A gap from dropping squares of the density: 4 electrons in 4 orbitals of the ethylenechloronium ion with its C2–H7 bond stretched to 1.45 Å

The ethylenechloronium ion (C₂H₄Cl⁺, SMILES C1C[Cl+]1, with its heavy atoms numbered from the left), with its C2–H7 bond stretched from 1.09 to 1.45 Å. Bond lengths in Å: C2–Cl 1.80. We keep 4 electrons in 4 localized RHF/6-31G* orbitals, and freeze the other 28. Filled in the mean field: 1 = σ(C2–H7), 2 = p(Cl). Empty: 3 = σ*(C2–Cl), 4 = σ*(C2–H7).
H = Σ h_pq E_pq + ½ Σ (pq|rs) (E_pq E_rs − δ_qr E_ps), where E_pq = a†_p↑ a_q↑ + a†_p↓ a_q↓. It is defined by these rounded integrals, in millihartree, with h_pq = h_qp and (pq|rs) = (qp|rs) = (rs|pq). Any others are small, and are set to zero.
h11 = −1940, h22 = −1820, h33 = −1523, h44 = −1386, h12 = −63, h13 = −42, h14 = −120, h23 = −69, h24 = −17, h34 = −47
(11|11) = 598, (11|22) = 262, (11|33) = 407, (11|44) = 565, (22|22) = 493, (22|33) = 399, (22|44) = 250, (33|33) = 533, (33|44) = 387, (44|44) = 591
(12|12) = 5, (13|13) = 27, (14|14) = 161, (23|23) = 54, (24|24) = 5, (34|34) = 21
(11|12) = 1, (11|13) = 2, (11|14) = 27, (11|23) = 59, (11|24) = 19, (11|34) = −2, (22|12) = 12, (22|13) = 22, (22|14) = 48, (22|23) = −40, (22|24) = −11, (22|34) = 15, (33|12) = 13, (33|13) = 13, (33|14) = 115, (33|23) = 43, (33|34) = 2, (44|12) = −3, (44|13) = 1, (44|14) = −25, (44|23) = 56, (44|24) = 21, (44|34) = −6
(12|13) = 10, (12|14) = 11, (12|23) = 3, (12|24) = 2, (12|34) = 8, (13|14) = 3, (13|24) = 6, (13|34) = 22, (14|23) = 26, (14|24) = −7, (23|24) = 7, (23|34) = −4, (24|34) = 6

The aim is a proved window on the lowest singlet level, with a gap that comes from an operator below H whose levels can be written down. The exact low levels and their states were computed first, by diagonalization. No proof relies on them, but they were used to pose the problem, and help to choose where to start, which bounds to try or keep and when to stop. A ket such as |u2d0⟩ is the normalized, spin-adapted configuration with those occupations n1, n2, …, where u and d are single electrons that raise and lower the running spin by ½ (Condon–Shortley phases, creators in orbital order). Numbers are shown rounded, so 0.00 need not be exactly zero, and bounds are rounded outwards. Any number whose inputs aren't all shown comes from unrounded values, and a list of the lowest or largest may stop within a tie.

Setting up
E₁ ≤ E₂ ≤ … are the levels of H on the 20 singlet configurations of 4 electrons.
Measure energies from ⟨2200|H|2200⟩ = 2h11 + 2h22 + (11|11) + (22|22) + 4(11|22) − 2(12|12) = −2·1940 − 2·1820 + 598 + 493 + 4·262 − 2·5 = −5391. The mean field of |2200⟩, F_pq = h_pq + Σ_r n_r [(pq|rr) − ½(pr|rq)], has F11 = −823, F22 = −808, F33 = 8, F44 = 78, F12 = −50 and F34 = −31, with the rest at most 1 in size.
The lowest diagonal energies:
  |2200⟩ at 0
  ⟨u2d0|H|u2d0⟩ = F33 − F11 − (11|33) + 2(13|13) = 8 + 823 − 407 + 2·27 = 478 (σ → σ*(C2–Cl))
  ⟨2ud0|H|2ud0⟩ = F33 − F22 − (22|33) + 2(23|23) = 8 + 808 − 399 + 2·54 = 525 (p(Cl) → σ*(C2–Cl))
  |2u0d⟩ at 646, |u20d⟩ at 658, |udud⟩ at 894.5

A trial state for E₁
Let ψ be the normalized lowest state in a trial space of selected configurations, with the mean μ (an upper bound), the residual r = (H − μ)ψ and the variance σ² = |r|². Select |2200⟩. Then μ = 0.0 and σ² = 32000. Adding a configuration f, with residual r and Δ = H_ff − μ, should lower μ by the second-order gain √(Δ²/4 + r²) − Δ/2 ≈ r²/Δ. Each addition cancels its share of σ², but brings new residuals.
Candidates to add:
  |2020⟩ (p(Cl)² → σ*(C2–Cl)²): r = 54, Δ = 1170, gain 2.5, share 9%
  |udud⟩: r = −32, Δ = 894.5, gain 1.1, share 3%
  |0202⟩ (σ² → σ*(C2–H7)²): r = 161, Δ = 1053, gain 24, share 81%
Add |0202⟩, the best one of these for μ. Then μ = −24.07 and σ² = 5930. Instead, |2020⟩ gives μ = −2.5, σ² = 29100; |udud⟩ gives μ = −1.1, σ² = 30400. If the first level is E and the second is at least β > μ, then ⟨(H − E)(H − β)⟩ ≥ 0 gives Temple's bound E ≥ μ − σ²/(β − μ), whose last term is the loss.

Dropping every square
For any occupations ν, put ρ_pp = n_p − ν_p and, for p < q, ρ_pq = E_pq + E_qp. With a and b running over these pairs, H = c + Σ u_a ρ_a + W, where W = ½ Σ (a|b) ρ_a ρ_b and u_pq = h_pq + Σ_r [ν_r (pq|rr) − ½(pr|rq)]. Any part of W with a positive definite matrix is a sum of squares and can be dropped, as in Onsager's argument.
Take ν from |2200⟩, so that u_pq = F_pq + ½ Σ_r (ν_r − 1)(pr|rq):
  u11 = −823 + ½(598 + 5 − 27 − 161) = −615.5
  u22 = −808 + ½(5 + 493 − 54 − 5) = −588.5
  u33 = 8 + ½(27 + 54 − 533 − 21) = −228.5
  u44 = 78 + ½(161 + 5 − 21 − 591) = −145
  u23 = −1 + ½(10 − 40 − 43 − 6) = −40.5
  u12 = −40, u13 = −3, u14 = 17, u24 = −9.5, u34 = −24
There W has the mean ½ Σ (pq|pq)⟨ρ_pq²⟩ = 27 + 161 + 54 + 5 = 247, so c = −247. The matrix (a|b) is positive definite, by an exact check, so W ≥ 0. That leaves the one-electron operator 2161 + Σ u_pq E_pq. Rotating the orbitals to diagonalize u turns its diagonal into −646.0, −563.6, −230.0 and −138.0. The lowest fillings in this sector:
  2200, one singlet: 2161 − 2·645.97 − 2·563.6 = −258.1
  2110, one singlet: −258.1 + 563.6 − 230.0 = 75.5
  1210, one singlet: −258.1 + 646.0 − 230.0 = 157.9
So E₁ ≥ −259 and E₂ ≥ 75. With β = 75, E₁ ≥ −24.07 − 5930/99.1 = −84.

Keeping squares within bonds
To keep more, split the orbitals into pieces, and keep back from W some squares within single pieces. Borrow ½ε ρ_pq² for each pair across pieces, with ε the least whole number that makes the rest positive definite given Σ ρ_pp = 0. For such a pair u ρ_pq − ½ε ρ_pq² ≥ −(|u| + ε) m, where m can be n_p + n_q, 2 or 4 − n_p − n_q, and we take these for ν_p + ν_q below, at and above 2. What remains is a sum of independent pieces, whose levels add.
The pieces are (1,4) and (2,3). With nothing kept, ε = 0 and level 2 is β = 23, with the second singlet of (2,3). Each round scans a grid of multiples for each square, and a grid of changes to all of them at once. Each row is the best of one scan.
Changing these multiples of squares, with any others as they were (a negative one is borrowed):
  35(ρ14 − 0.2(ρ44 − ρ11))²: ε = 1, β = 76
  10(0.7ρ23 + ρ33 − ρ22)²: ε = 1, β = 59
  −10(ρ11 + ρ44)²: ε = 0, β = 23
  10(ρ14 − 0.2(ρ44 − ρ11))², 10(0.7ρ23 + ρ33 − ρ22)² and 25(ρ11 + ρ44)²: ε = 1, β = 95
Keep 10(ρ14 − 0.2(ρ44 − ρ11))², 10(0.7ρ23 + ρ33 − ρ22)² and 25(ρ11 + ρ44)². Level 2 then has one electron in (1,4) and three electrons in (2,3). Another round finds nothing worth keeping.
Keeping 10(ρ14 − 0.2(ρ44 − ρ11))² + 10(0.7ρ23 + ρ33 − ρ22)² + 25(ρ11 + ρ44)², an exact check allows ε = 1. The pairs across pieces take c to −276 and the u_pp to −574.5, −547.5, −253.5 and −170. Each piece's levels, for 0, 1, 2, … electrons:
  (1,4): 1251; 610, 1018; singlets 19, 447, 836 and triplet 406; −135, 273; −238
  (2,3): 1135; 562, 937; singlets 6, 358, 758 and triplet 334; −239, 136; −467
The lowest sums that can be a singlet:
  nothing excited: −276 + 18.73 + 5.63 = −251.6
  one electron in (1,4) and three electrons in (2,3): −276 + 609.7 − 239 = 94.7
  the second singlet of (2,3): −276 + 18.73 + 357.63 = 100.4
So E₁ ≥ −252 and E₂ ≥ 94. With β = 94, E₁ ≥ −24.07 − 5930/118 = −75.
Keeping the Coulomb terms was also tried, and gives β = −62.5 in the best try (computed), so it isn't used. Treating the lowest few configurations exactly was also tried, and gives β = 274 in the best try (computed), but the simpler bounds above are kept.

Improving the trial state for E₁
Candidates to add:
  |2020⟩: r = 0.989·54 = 53.4, Δ = 1194, gain 2.4, share 48%
  |u20d⟩: r = 0.15·72 + 0.989·1.4 = 12, Δ = 682, gain 0.21, share 2%
  |uudd⟩ (σ p(Cl) → σ*(C2–Cl) σ*(C2–H7)): r = 0.989·34.6 − 0.148·45 = 27.6, Δ = 1114, gain 0.68, share 13%
  |udud⟩: r = −0.989·32 + 0.148·10 = −30.2, Δ = 919, gain 0.99, share 15%
  |ud02⟩: r = 0.1478·70.7 + 0.989·9.9 = 20.2, Δ = 1205, gain 0.34, share 7%
  |0220⟩ (σ² → σ*(C2–Cl)²): r = 0.989·27 − 0.15·21 = 23.6, Δ = 1243, gain 0.45, share 9%
Add all but |u20d⟩ and |ud02⟩, the best four of these for the window. Then μ = −28.3 and σ² = 1170. So E₁ ≥ −28.25 − 1170/122 = −37.9. From here, aim for a window of at most 1 on E₁.
The largest |r| are 18 on |ud02⟩, 17 on |0022⟩ and 11 on |u20d⟩. Totals above each cut:
  above 10: five configurations, gain 0.74, share 84%
  above 5: seven configurations, gain 0.98, share 98%
  above 1: 12 configurations, gain 1.0, share 99.8%
This step's goal is to bring the window on E₁ below 0.92. Of the cuts on |r| that were tried (10 and 5), take the highest that meets the goal. Add all above 5, and then any whose new residuals are above it, which takes the trial space from six to 14 configurations. Then μ = −29.291 and σ² = 38.3. So E₁ ≥ −29.291 − 38.3/123.3 = −29.602.

Result
So E₁ lies in [−29.602, −29.291], a window of 0.311. Diagonalization gives E₁ = −29.3261 and E₂ = 406 (computed).
Temple's loss with each β, for the states with σ² = 5930 and 38.3:
  no squares kept, β = 75: 60 and 0.37
  squares within bonds, β = 94: 50 and 0.31
  the exact E₂, β = 406: 14 and 0.088

A second case: 4 electrons in 4 orbitals of the ethylenechloronium ion with its C1–Cl bond stretched to 2.00 Å

The ethylenechloronium ion (C₂H₄Cl⁺, SMILES C1C[Cl+]1, with its heavy atoms numbered from the left), with its C1–Cl bond stretched from 1.80 to 2.00 Å. Bond lengths in Å: C1–C2 1.46; C2–Cl 1.84. We keep 4 electrons in 4 localized RHF/6-31G orbitals, and freeze the other 28. Filled in the mean field: 1 = σ(C1–C2–Cl), 2 = p(Cl). Empty: 3 = σ*(C1–Cl), 4 = σ*(C2–Cl).
Now H has these integrals:
h11 = −2351, h22 = −2087, h33 = −1457, h44 = −1567, h13 = 173, h14 = 183, h34 = −88
(11|11) = 519, (11|22) = 420, (11|33) = 390, (11|44) = 465, (22|22) = 543, (22|33) = 319, (22|44) = 363, (33|33) = 528, (33|44) = 324, (44|44) = 520
(12|12) = 28, (13|13) = 60, (14|14) = 107, (23|23) = 9, (24|24) = 14, (34|34) = 13
(11|13) = −49, (11|14) = −20, (11|34) = 12, (22|13) = −68, (22|14) = −90, (22|34) = 30, (33|13) = 62, (33|14) = −22, (33|34) = −7, (44|13) = −48, (44|14) = 59, (44|34) = −10
(12|23) = −11, (12|24) = −17, (13|14) = 21, (13|34) = −16, (14|34) = −31, (23|24) = 6

The aim is a proved window on the lowest singlet level of one symmetry, with a gap that comes from an operator below H whose levels can be written down. Again the exact levels and states were used to pose the problem, and help to choose the symmetry, where to start, which bounds to try or keep and when to stop.

Setting up
Every term of H conserves the parity of n2. E₁ ≤ E₂ ≤ … are the levels of H on the 12 singlet configurations of 4 electrons with n2 even.
Measure energies from ⟨2200|H|2200⟩ = 2h11 + 2h22 + (11|11) + (22|22) + 4(11|22) − 2(12|12) = −2·2351 − 2·2087 + 519 + 543 + 4·420 − 2·28 = −6190. The mean field of |2200⟩ has F11 = −1020, F22 = −732, F33 = −108, F44 = −32 and F34 = −31, with the rest at most 1 in size.
The lowest diagonal energies:
  |2200⟩ at 0
  ⟨u2d0|H|u2d0⟩ = F33 − F11 − (11|33) + 2(13|13) = −108 + 1020 − 390 + 2·60 = 642 (σ → σ*(C1–Cl))
  ⟨u20d|H|u20d⟩ = F44 − F11 − (11|44) + 2(14|14) = −32 + 1020 − 465 + 2·107 = 737 (σ → σ*(C2–Cl))
  |20ud⟩ at 863, |2002⟩ at 1039

A trial state for E₁
Select |2200⟩. Then μ = 0.0 and σ² = 16300.
Candidates to add:
  |0220⟩ (σ² → σ*(C1–Cl)²): r = 60, Δ = 1431, gain 2.5, share 22%
  |02ud⟩: r = 29.7, Δ = 1213, gain 0.73, share 5%
  |0202⟩ (σ² → σ*(C2–Cl)²): r = 107, Δ = 1369, gain 8.3, share 70%
Add |0220⟩ and |0202⟩, the best two of these for μ. Then μ = −10.7 and σ² = 1700.

Dropping every square
Take ν from |2200⟩, so that u_pq = F_pq + ½ Σ_r (ν_r − 1)(pr|rq):
  u11 = −1020 + ½(519 + 28 − 60 − 107) = −830
  u22 = −732 + ½(28 + 543 − 9 − 14) = −458
  u33 = −108 + ½(60 + 9 − 528 − 13) = −344
  u44 = −32 + ½(107 + 14 − 13 − 520) = −238
  u13 = −1 + ½(−49 − 11 − 62 + 31) = −46.5
  u14 = 0 + ½(−20 − 17 + 16 − 59) = −40
  u34 = −31 + ½(21 + 6 + 7 + 10) = −9
There W has the mean ½ Σ (pq|pq)⟨ρ_pq²⟩ = 60 + 107 + 9 + 14 = 190, so c = −190. The matrix (a|b) is positive definite, by an exact check, so W ≥ 0. That leaves the one-electron operator 2386 + Σ u_pq E_pq. Rotating the orbitals within each symmetry to diagonalize u turns its diagonal into −837.2, −458.0, −339.8 and −235.0. The lowest fillings in this sector:
  2200, one singlet: 2386 − 2·837.17 − 2·458.0 = −204.3
  2020, one singlet: −204.34 + 2·458.0 − 2·339.846 = 31.97
  2011, one singlet: −204.34 + 2·458.0 − 339.85 − 235.0 = 136.8
So E₁ ≥ −205 and E₂ ≥ 31. With β = 31, E₁ ≥ −10.7 − 1700/41.7 = −52.

Keeping the Coulomb terms
For a diagonal bound, keep back C = ½κ Σ (pp|qq) ρ_pp ρ_qq − ½η Σ ρ_pp² from W, and borrow ½ε ρ_pq² for each p < q, with ε large enough that the rest is positive definite given Σ ρ_pp = 0. Since ρ_pq is at most m = 2 − |n_p + n_q − 2| in size, H is at least the diagonal B = c + Σ u_pp ρ_pp + C − Σ |u_pq| m − ½ε Σ m². Scan 21 pairs of κ and η. With β for level 2 of B, these rows have the best pair and some others:
  κ = 0 and η = 0: ε = 0, β = −60
  κ = 0.5 and η = 10: ε = 32, β = 19
  κ = 0.5 and η = 20: ε = 25, β = 51
  κ = 0.5 and η = 40: ε = 14.5, β = 94
  κ = 0.5 and η = 80: ε = 1, β = 45
  κ = 0.5 and η = 160: ε = 0, β = −267
  κ = 0.8 and η = 40: ε = 67.5, β = −184
  κ = 1 and η = 40: ε = 212.5, β = −1054
With κ = 0.5 and η = 40, an exact check allows ε = 14.5, and B is lowest in this sector for these occupations:
  2200, one singlet: −190 + 0 + 0 − 173 − 116 = −479
  1210, one singlet: −190 + 486 + 26.75 − 142 − 87 = 93.75
  2020, one singlet: −190 + 228 + 273 − 98 − 116 = 97
So E₁ ≥ −479 and E₂ ≥ 93. With β = 93, E₁ ≥ −10.7 − 1703/103.7 = −27.2.
Keeping squares within bonds was also tried, and gives β = −112 (computed), so it isn't used. Treating the lowest few configurations exactly was also tried, and gives β = 480 in the best try (computed), but the simpler bounds above are kept.

Improving the trial state for E₁
Candidates to add:
  |2020⟩: r = 0.996·9 − 0.041·28 = 7.8, Δ = 1072, gain 0.057, share 4%
  |20ud⟩: r = 0.996·8.485 = 8.45, Δ = 874, gain 0.082, share 4%
  |2002⟩ (p(Cl)² → σ*(C2–Cl)²): r = 0.996·14 − 0.077·28 = 11.8, Δ = 1050, gain 0.13, share 8%
  |02ud⟩ (σ² → σ*(C1–Cl) σ*(C2–Cl)): r = 0.996·29.7 + 0.077·62 + 0.041·58 = 36.7, Δ = 1224, gain 1.1, share 79%
Add |2002⟩ and |02ud⟩, the best two of these for the window. Then μ = −11.95 and σ² = 211. So E₁ ≥ −11.9495 − 211/105 = −13.96. From here, aim for a window of at most 0.5 on E₁.
The largest |r| are 9.1 on |20ud⟩, 7.6 on |2020⟩ and 7.1 on |u20d⟩. Add all above 5, which takes the trial space from five to eight configurations. Then μ = −12.195 and σ² = 29.2. So E₁ ≥ −12.1947 − 29.2/105.2 = −12.473.

Result
So E₁ lies in [−12.473, −12.194], a window of 0.279. Diagonalization gives E₁ = −12.2300 and E₂ = 605 (computed).
Temple's loss with each β, for the states with σ² = 1700 and 29.2:
  no squares kept, β = 31: 41 and 0.68
  Coulomb terms, β = 93: 16 and 0.28
  the exact E₂, β = 605: 2.8 and 0.047